An electron and a repulsive charge in a hard sphere with a trigonal field

In atomic units and without spin, H = ½p² + 1/r + 0.3(x³ − 3xy²) in the continuum ball r < 2, with ψ = 0 at its wall. Enclose E, the lowest level with L_z ≡ 0 mod 3, even parity in y and odd parity in z. Levels are counted within that sector.

Bounds are rounded outwards (lower ones and floors down, upper ones up). Gaps come from the printed numbers.

Split off U = 0.3(x³ − 3xy²), which is at least −2.4 in the ball. The rest separates, and local energies bound its first levels:
level | orbital (m) | at least | with U = −2.4
1 | 2p (0) | 3.430 | 1.030
2 | 4f (0) | 6.858 | 4.458
3 | 3p (0) | 8.619 | 6.219
4 | 5g (3) | 9.087 | 6.687
5 | 6h (0) | 11.634 | 9.234

Try f = r(2 − r)Y(1, 0), where Y(ℓ, m) are normalized spherical harmonics with Condon–Shortley signs, taken real and going as cos mφ.
  (x³ − 3xy²)Y(1, 0) = r³[−(2√210/105)Y(4, 3)], and ⟨r³⟩ = 7/3.
With ⟨½p²⟩ = 21/8 and ⟨1/r⟩ = 7/8, E ≤ 2.625 + 0.875 ≤ 3.500, and the variance is 1.804. Temple's bound E ≥ ⟨H⟩ − variance/(ρ − ⟨H⟩) needs a floor ρ under level 2 but above ⟨H⟩, and 4.458 is one.

To raise it, replace U by sU − 2.4(1 − s), so that every level rises with s. A floor ρ for one level then stays valid at larger s. There, each negative root of (H − ρ)v = μ(H − ρ)²v in a basis gives a floor ρ + 1/μ for one of the levels below (Lehmann). With 123 polynomials, and each s chosen beforehand from their Ritz values:
s | floor used | new floors, from level 1 | seconds, given the matrices
1 | 9.234 for level 5 | 3.422, 6.809, 8.563, 9.160 | 0.006
With ρ = 6.809 as the floor for level 2, the single function f gives E ≥ 3.5000 − 1.804/3.309 ≥ 2.95. Two orthogonal functions, each normalized, do better:
function | row of H | row of H² | coefficient
r(2 − r)Y(1, 0) | 3.5000, 0.3873 | 14.054, 10.898 | 15
r(2 − r)(r − 5/4)Y(1, 0) | 0.3873, 9.3000 | 10.898, 118.876 | −2
That mixture has ⟨H⟩ ≈ 801.462/229 ≈ 3.4998, ⟨H²⟩ ≈ 2983.774/229 ≈ 13.030 and variance 0.781, so 3.26 ≤ E ≤ 3.50.

Lehmann's lower bound is Temple's for the best mixture. Here it and Ritz's upper bound use polynomials in r, x, y and z that vanish at the wall, and Δ ≈ 3.39 is the distance to level 2.
degree | functions | Lehmann from 4.458 | Lehmann from 6.809 | Ritz | gap/Δ | seconds, given the matrices
2 | 1 | 1.6 | 2.95 | 3.51 | 0.17 | 0.004
3 | 2 | 2.68 | 3.26 | 3.48 | 0.065 | 0.004
4 | 4 | 3.374 | 3.413 | 3.431 | 0.0053 | 0.003
5 | 7 | 3.394 | 3.4187 | 3.4241 | 0.0016 | 0.003
6 | 11 | 3.42195 | 3.42241 | 3.42261 | 5.9e-5 | 0.003
8 | 23 | 3.42245 | 3.422555 | 3.422573 | 5.3e-6 | 0.004
10 | 41 | 3.42256884 | 3.42256927 | 3.42256946 | 5.6e-8 | 0.004

The best function has ⟨x³ − 3xy²⟩ ≈ −0.0527 (f has 0), and its largest weights are 0.9985 on Y(1, 0), 0.0014 on Y(4, 3), 1.3e-5 on Y(3, 0), 9.0e-7 on Y(7, 6) and 6.2e-7 on Y(5, 0) (uncertified).

Scaling the applied field:
factor | steps in s | level 2's floor before | after | lower | upper
0.1 | 0 | 6.618 | 6.618 | 3.43032 | 3.43033
0.3 | 1 | 6.138 | 6.853 | 3.42970 | 3.42971
0.7 | 1 | 5.178 | 6.834 | 3.42658 | 3.42659
1 | 1 | 4.458 | 6.809 | 3.42256 | 3.42257
1.3 | 3 | 3.738 | 6.775 | 3.41708 | 3.41709